Anisotropic two-mode Rabi model: bounds on ⟨σz⟩

A doublet (σz = ±1, σ₊ = σ₋† = |↑⟩⟨↓|) couples to untruncated oscillators a and b. In units of a's quantum,
H = a†a + 0.75b†b + 0.25σz + 0.3(abσ₊ + a†b†σ₋) + 0.25(a†b†σ₊ + abσ₋).
Enclose ⟨σz⟩ in the lowest of the states that H connects to |0,0,↓⟩ (no quanta in a, none in b).

Bounds are rounded outwards (lower ones down, upper ones up), and pivots are rounded down. Widths come from the printed numbers.

abσ₊ annihilates |0,0,↓⟩, and a†b†σ₊ and a†b†σ₋ alternately generate |0,0,↓⟩, |1,1,↑⟩, |2,2,↓⟩, |3,3,↑⟩, |4,4,↓⟩, …. In this chain d(n) = ⟨n|H|n⟩ and β(n) = ⟨n−1|H|n⟩², counting sites from 0.
|2j,2j,↓⟩: d(2j) = 2j + 0.75(2j) − 0.25 = 3.5j − 0.25, β(2j) = 0.09(2j)².
|2j+1,2j+1,↑⟩: d(2j+1) = (2j+1) + 0.75(2j+1) + 0.25 = 3.5j + 2, β(2j+1) = 0.0625(2j+1)².
Thus d = −0.25, 2, 3.25, 5.5, 6.75, 9, 10.25, 12.5, … and β = 0, 0.0625, 0.36, 0.5625, 1.44, 1.5625, 3.24, 3.0625, ….

The lowest state is a trial state for H + εσz, whose lowest level therefore obeys E(ε) ≤ E(0) + ε⟨σz⟩. So E(0) is needed from above, and E(±ε) from below. The state ψ = (50, −6, 1) has Σψ² = 2537 and Σdψ² = −625 + 72 + 3.25 = −549.75, and the links subtract 2(300√0.0625 + 6√0.36) ≥ 157.2, so ⟨H⟩ ≤ (−549.75 − 157.2)/2537 ≤ −0.2786. Its own value of σz, (−2500 + 36 − 1)/2537 ≈ −0.972, is no bound.

For ε = 0.05, d(2j) = 3.5j − 0.3 and d(2j+1) = 3.5j + 2.05. For any weight q > 0, a link can lower the energy by at most qψ(n)² + (β/q)ψ(n−1)², by a completed square. So H ≥ diag R, with R(n) = d(n) − q(n) − β(n+1)/q(n+1) and q(0) = 0. The weights q(2j) = 1.25(2j) and q(2j+1) = 1.25(2j+1) give
R(2j) = 3.5j − 0.3 − 1.25(2j) − 0.05(2j+1) = 0.9j − 0.35,
R(2j+1) = 3.5j + 2.05 − 1.25(2j+1) − 0.072(2j+2) = 0.856j + 0.656.
Beyond site 3, R(n) ≥ R(4) = 1.45 ≥ x = −0.3277, so there the pivots of H − x, eliminated inwards by p(n) = d(n) − x − β(n+1)/p(n+1), are at least q(n). From q(4) = 5, rounding down:
p(3): 5.8777 − 1.44/5 → 5.5897
p(2): 3.5277 − 0.5625/5.5897 → 3.427
p(1): 2.3777 − 0.36/3.427 → 2.2726
p(0): 0.0277 − 0.0625/2.2726 → 0.0001
All are positive, so E(0.05) ≥ −0.3277.

For ε = −0.05, d(2j) = 3.5j − 0.2 and d(2j+1) = 3.5j + 1.95. The same q gives R(2j) = 0.9j − 0.25 and R(2j+1) = 0.856j + 0.556. Beyond site 3, R(n) ≥ R(4) = 1.55 ≥ x = −0.2303, and from q(4) = 5:
p(3): 5.6803 − 1.44/5 → 5.3923
p(2): 3.5303 − 0.5625/5.3923 → 3.4259
p(1): 2.1803 − 0.36/3.4259 → 2.0752
p(0): 0.0303 − 0.0625/2.0752 → 0.0001
So E(−0.05) ≥ −0.2303.

Hence ⟨σz⟩ ≥ (−0.3277 + 0.2786)/0.05 = −0.982 and ⟨σz⟩ ≤ (−0.2786 + 0.2303)/0.05 = −0.966. With more digits in the energies:
last site kept | ε | lower | upper | width/range of σz
1 | ±0.1 | −0.994 | −0.951 | 0.022
1 | ±0.01 | −1.16 | −0.78 | 0.19
1 | ±0.001 | −2.81 | 0.86 | 1.8
3 | ±0.1 | −0.9761 | −0.9712 | 0.0025
3 | ±0.01 | −0.97433 | −0.97344 | 4.5e-4
3 | ±0.001 | −0.9760 | −0.9718 | 0.0021
6 | ±0.1 | −0.9761 | −0.9713 | 0.0024
6 | ±0.01 | −0.97412 | −0.97365 | 2.4e-4
6 | ±0.001 | −0.973911 | −0.973863 | 2.4e-5

The curvature −E″(0) ≈ 0.047 adds about 0.047|ε| to the width at small ε, while errors in the energies are divided by |ε|. From the row with last site 6 and ε = ±0.001, −0.973911 ≤ ⟨σz⟩ ≤ −0.973863.